Bottom of the lowest band, from local energies, in a body-centred tetragonal lattice with space group I4mm

A particle in the infinite continuum has H = −∇² + V, where

V = 3 C₁ − 1.5 C₂
C₁ = cos x cos z + cos y cos z
C₂ = sin 2z

The coordinates are the phases bᵢ·r of the conventional cell's reciprocal basis, so ∇² = ∂x² + ∂y² + 0.75∂z², with energies in units of ħ²b₁²/2m. Reciprocal vectors G = (h, j, l) have integer entries with h + j + l even, and |G|² = h² + j² + 0.75l². Bound the least energy E₀, which is measured from V's mean.

Bounds are rounded outwards (lower ones down, upper ones up). Percentages come from the printed numbers.

Term by term V ≥ −(3×2 + 1.5×1) = −7.5, and subdividing the cell proves V ≥ v = −6.61. To improve on E₀ ≥ −6.61, write H = (∇ + ∇S)†·(∇ + ∇S) + ε, with S real and periodic. Here ε = V + ∇²S − |∇S|² is the local energy of exp(−S). The first term is nonnegative and annihilates exp(−S), so min ε ≤ E₀ ≤ max ε (Barta).

Build S from C₁ and C₂. Each symmetrized wave C below has −∇²C = tC, so its coefficient in ∇Cᵢ·∇Cⱼ is that in CᵢCⱼ times (tᵢ + tⱼ − t)/2.

wave | t | size at most
C₁ | 1.75 | 2
C₂ | 3 | 1
C₃ = cos x sin z + cos y sin z | 1.75 | 2
C₄ = cos x cos y | 2 | 1
C₅ = cos 2z | 3 | 1
C₆ = cos 2x + cos 2y | 4 | 2
C₇ = cos x cos y cos 2z | 5 | 1
C₈ = cos 2x cos 2z + cos 2y cos 2z | 7 | 2
C₉ = cos x sin 3z + cos y sin 3z | 7.75 | 2
C₁₀ = cos 4z | 12 | 1

C₁² = 1/2 + C₄ + (1/2) C₅ + (1/4) C₆ + C₇ + (1/4) C₈, so |∇C₁|² = 7/8 + (3/4) C₄ + (1/8) C₅ − (1/16) C₆ − (3/4) C₇ − (7/16) C₈
C₁C₂ = (1/2) C₃ + (1/2) C₉, so ∇C₁·∇C₂ = (3/4) C₃ − (3/4) C₉
C₂² = 1/2 − (1/2) C₁₀, so |∇C₂|² = 3/2 + (3/2) C₁₀

For S = s₁C₁ + s₂C₂, ε has mean −0.875 s₁² − 1.5 s₂², and its terms include C₁ times 3 − 1.75 s₁ and C₂ times −1.5 − 3 s₂.

The coefficients 12/7 and −0.5 would make ∇²S cancel V. Tuned for a term-by-term estimate, S = 0.5 C₁ gives
ε = −0.21875 + 2.125 C₁ − 1.5 C₂ − 0.1875 C₄ − 0.03125 C₅ + 0.015625 C₆ + 0.1875 C₇ + 0.109375 C₈.
The waves add up to at most 6.407 in size, so E₀ ≥ −6.63, which is no better than v.

Tuned for the true minimum, S = 0.67 C₁ − 0.31 C₂ gives
ε = −0.5369375 + 1.8275 C₁ − 0.57 C₂ + 0.31155 C₃ − 0.336675 C₄ − 0.0561125 C₅ + 0.02805625 C₆ + 0.336675 C₇ + 0.19639375 C₈ − 0.31155 C₉ − 0.14415 C₁₀.
At (0, 0, π), ε ≈ −3.94, and subdivision proves −3.95 ≤ ε ≤ 3.9 everywhere.

Since min ε is concave in S, it can be maximized numerically, and then proved by subdivision. The listed waves join S in order of their terms' sizes in the last ε above. The shortfall is measured from the upper end of −2.7428 ≤ E₀ ≤ −2.7427, which Ritz's method and a Schur complement give in 749 fully symmetric functions (the ground state is positive, so it has that symmetry).

waves in S | rounded coefficients of C₁, C₂ | E₀ ≥ | relative shortfall | time
C₁ and C₂ | 0.67, −0.30 | −3.95 | 44% | 50 ms
+ C₃, C₉ | 0.89, −0.24 | −3.31 | 21% | 0.2 s
+ C₄, C₇, C₈ | 1.0, −0.23 | −3.08 | 12% | 0.9 s
+ C₅, C₆, C₁₀ | 0.95, −0.33 | −3.01 | 9.7% | 4.1 s
+ 10 more from the previous row's ε | 1.1, −0.37 | −2.86 | 4.3% | 1.1 s
+ 20 more from the previous row's ε | 1.2, −0.39 | −2.788 | 1.7% | 1.9 s

Add one wave to C₁ and C₂ and optimize again, for six of the eight others. C₃ with a rounded coefficient of 0.23 gives E₀ ≥ −3.34 (removing 51% of the shortfall), C₄ with −0.35 gives −3.38 (47%), C₇ with 0.23 gives −3.61 (28%), C₈ with 0.074 gives −3.72 (19%) and C₉ with −0.030 gives −3.76 (16%). C₁₀ removes little or nothing.

Second-order perturbation theory gives −3²×(1/2)/1.75 − 1.5²×(1/2)/3 ≈ −2.946, which is provably too low, by about 7.4% of |E₀|.